Stability against breakup of α α π⁻ μ⁻ μ⁻

Five point charges move in continuous three-dimensional space, with H = Σ pᵢ²/2mᵢ + Σᵢ<ⱼ qᵢqⱼ/rᵢⱼ and ħ = 1. Particles 1 to 5 are α, α, π⁻, μ⁻, μ⁻, with charges +2, +2, −1, −1, −1 and masses 35.28, 35.28, 1.321, 1, 1 in muon masses, so that energies are in muonic hartree. Only Coulomb forces act, and nothing decays. E is the bottom of the spectrum, at zero total momentum, with identical particles symmetric in space. Labels such as 13 name groups of particles. Is there a bound state, and by how much?

All bounds are rounded outwards (lower ones down, upper ones up), with T and the required −V rounded up. Percentages come from the printed numbers and, except the first trial function's, are rounded down.

By the HVZ theorem the continuum starts at the lowest breakup into two fragments. A trial energy proves binding only against lower bounds on those. A fragment with no attraction counts as 0, and a pair with attraction −g/r and ν = 1/mᵢ + 1/mⱼ has −g²/(2ν). Triples are bounded below by a verified local energy (Barta) or by their pairs, and quadruples by a splitting into triples. Upper bounds come from Gaussians or from their own breakups. Rounded outwards:
13 (α π⁻), 23: g = 2, ν = 1/35.28 + 1/1.321, energy [−2.5467, −2.5466]
14 (α μ⁻), 15, 24, 25: g = 2, ν = 1/35.28 + 1, energy [−1.9449, −1.9448]
123 (α α π⁻): [−2.5508, −2.5466], not shown to be below its pair 13
124 (α α μ⁻), 125: [−1.9476, −1.9448], not shown to be below its pair 14
134 (α π⁻ μ⁻), 135, 234, 235: [−3.2975, −3.2916], at least 29% below its pair 13
145 (α μ⁻ μ⁻), 245: [−2.8317, −2.8197], at least 44% below its pair 14
1234 (α α π⁻ μ⁻), 1235: [−4.7951, −4.4915]
1245 (α α μ⁻ μ⁻): [−4.1815, −3.8897]
1345 (α π⁻ μ⁻ μ⁻), 2345: [−3.4752, −3.3574]

The breakups, up to symmetry, are:
fragments | their charges | energy
145 + 23 | 0, +1 | [−5.3784, −5.3663]
134 + 25 | 0, +1 | [−5.2424, −5.2364]
1234 + 5 | +2, −1 | [−4.7951, −4.4915]
1245 + 3 | +2, −1 | [−4.1815, −3.8897]
1345 + 2 | −1, +2 | [−3.4752, −3.3574]
123 + 45 | +3, −2 | [−2.5508, −2.5466]
124 + 35 | +3, −2 | [−1.9476, −1.9448]
345 + 12 | −3, +4 | 0
The lowest is 145 + 23.

A first trial function is exp(−Σ aᵢⱼrᵢⱼ²), with a₁₃ = a₂₃ = 0.53, a₁₄ = a₁₅ = a₂₄ = a₂₅ = 0.36 and the rest zero. Its kinetic energy is (3/2)Σaν ≈ (3/2)(2 × 0.53 × 0.7853 + 4 × 0.36 × 1.028) ≈ 3.47. Each ⟨1/r⟩ is √(8/(πΩ)), where Ω is the pair's resistance in a network of conductances aᵢⱼ: Ω₁₂ = 1.600, Ω₁₃ = Ω₂₃ = 1.343, Ω₁₄ = Ω₁₅ = Ω₂₄ = Ω₂₅ = 1.789, Ω₃₄ = Ω₃₅ = 2.332, Ω₄₅ = 2.778. The potential energy is 4 × 1.262 − 4 × 1.377 − 8 × 1.193 + 2 × 1.045 + 0.9574 ≈ −6.96. The total, about −3.49, is 35% short of −5.3784.

Sums of such Gaussians, symmetrized and with every aᵢⱼ locally optimized as a random search adds terms, under a growing cap on their widths, give in ball arithmetic the upper bounds U. Margins are relative, and rounded down.
Gaussians | U | margin below −5.3784 | below −5.3663 (no proof) | seconds
1 | −4.65 | −13.6% | −13.4% | 0.09
4 | −5.24 | −2.58% | −2.36% | 0.4
12 | −5.73 | 6.53% | 6.77% | 1.5
35 | −5.8579 | 8.91% | 9.16% | 3.0
100 | −5.8828 | 9.37% | 9.62% | 7.7
300 | −5.8869 | 9.45% | 9.70% | 40

U first passes −5.3784 with 12 Gaussians. The system is bound, by at least 0.508. A separate splitting of H into triples gives E ≥ −8.299, so the binding energy is at most 2.94.

In the last trial state (⟨1/r⟩ is rounded so as to raise the energy, and ⟨r⟩ is uncertified):
pairs | qᵢqⱼ | ⟨1/r⟩ | ⟨r⟩ | ⟨r⟩ of the pair alone
12 | +4 | 1.0074 | 1.06 | –
13, 23 | −2 | 1.7829 | 0.858 | 0.589
14, 15, 24, 25 | −2 | 1.4821 | 0.990 | 0.771
34, 35 | +1 | 1.0869 | 1.20 | –
45 | +1 | 1.0122 | 1.29 | –
Its potential energy is thus V ≤ −11.772, and its kinetic energy is found to be T ≤ 4.6887/m₁ + 4.6887/m₂ + 2.8596/m₃ + 1.7283/m₄ + 1.7283/m₅. For other masses the same state, best dilated, gives E ≤ −V²/(4T). That proves binding if it's below each breakup whose fragments don't have opposite charges, since a 1/r tail binds any that do. For a fragment of three or more, lighter particles keep the lower bound, and ones f times as heavy at worst multiply it by f. For example:
change | T | E ≤ | those breakups ≥ | verdict
m₁ × 0.8 | 5.9204 | −5.851 | −5.379 (145 + 23) | bound
m₁ × 1.25 | 5.8606 | −5.911 | −6.087 (145 + 23) | undecided
m₃ × 0.8 | 6.4284 | −5.389 | −5.243 (134 + 25) | bound
m₃ × 1.25 | 5.4542 | −6.351 | −6.067 (134 + 25) | bound
m₄ × 0.8 | 6.3192 | −5.482 | −5.379 (13 + 245) | bound
m₄ × 1.25 | 5.5415 | −6.251 | −6.087 (13 + 245) | bound
m₁ and m₂ × 0.8 | 5.9536 | −5.819 | −5.356 (13 + 245) | bound
m₁ and m₂ × 1.25 | 5.8340 | −5.938 | −6.105 (13 + 245) | undecided
m₄ and m₅ × 0.8 | 6.7513 | −5.131 | −5.379 (13 + 245) | undecided
m₄ and m₅ × 1.25 | 5.1959 | −6.667 | −6.537 (134 + 25) | bound
At the original masses it's enough that −V ≥ 11.255 > √(4 × 5.8872 × 5.3784). The repulsions add up to at most 7.216 and can only raise thresholds, so they could all be 7.1% stronger.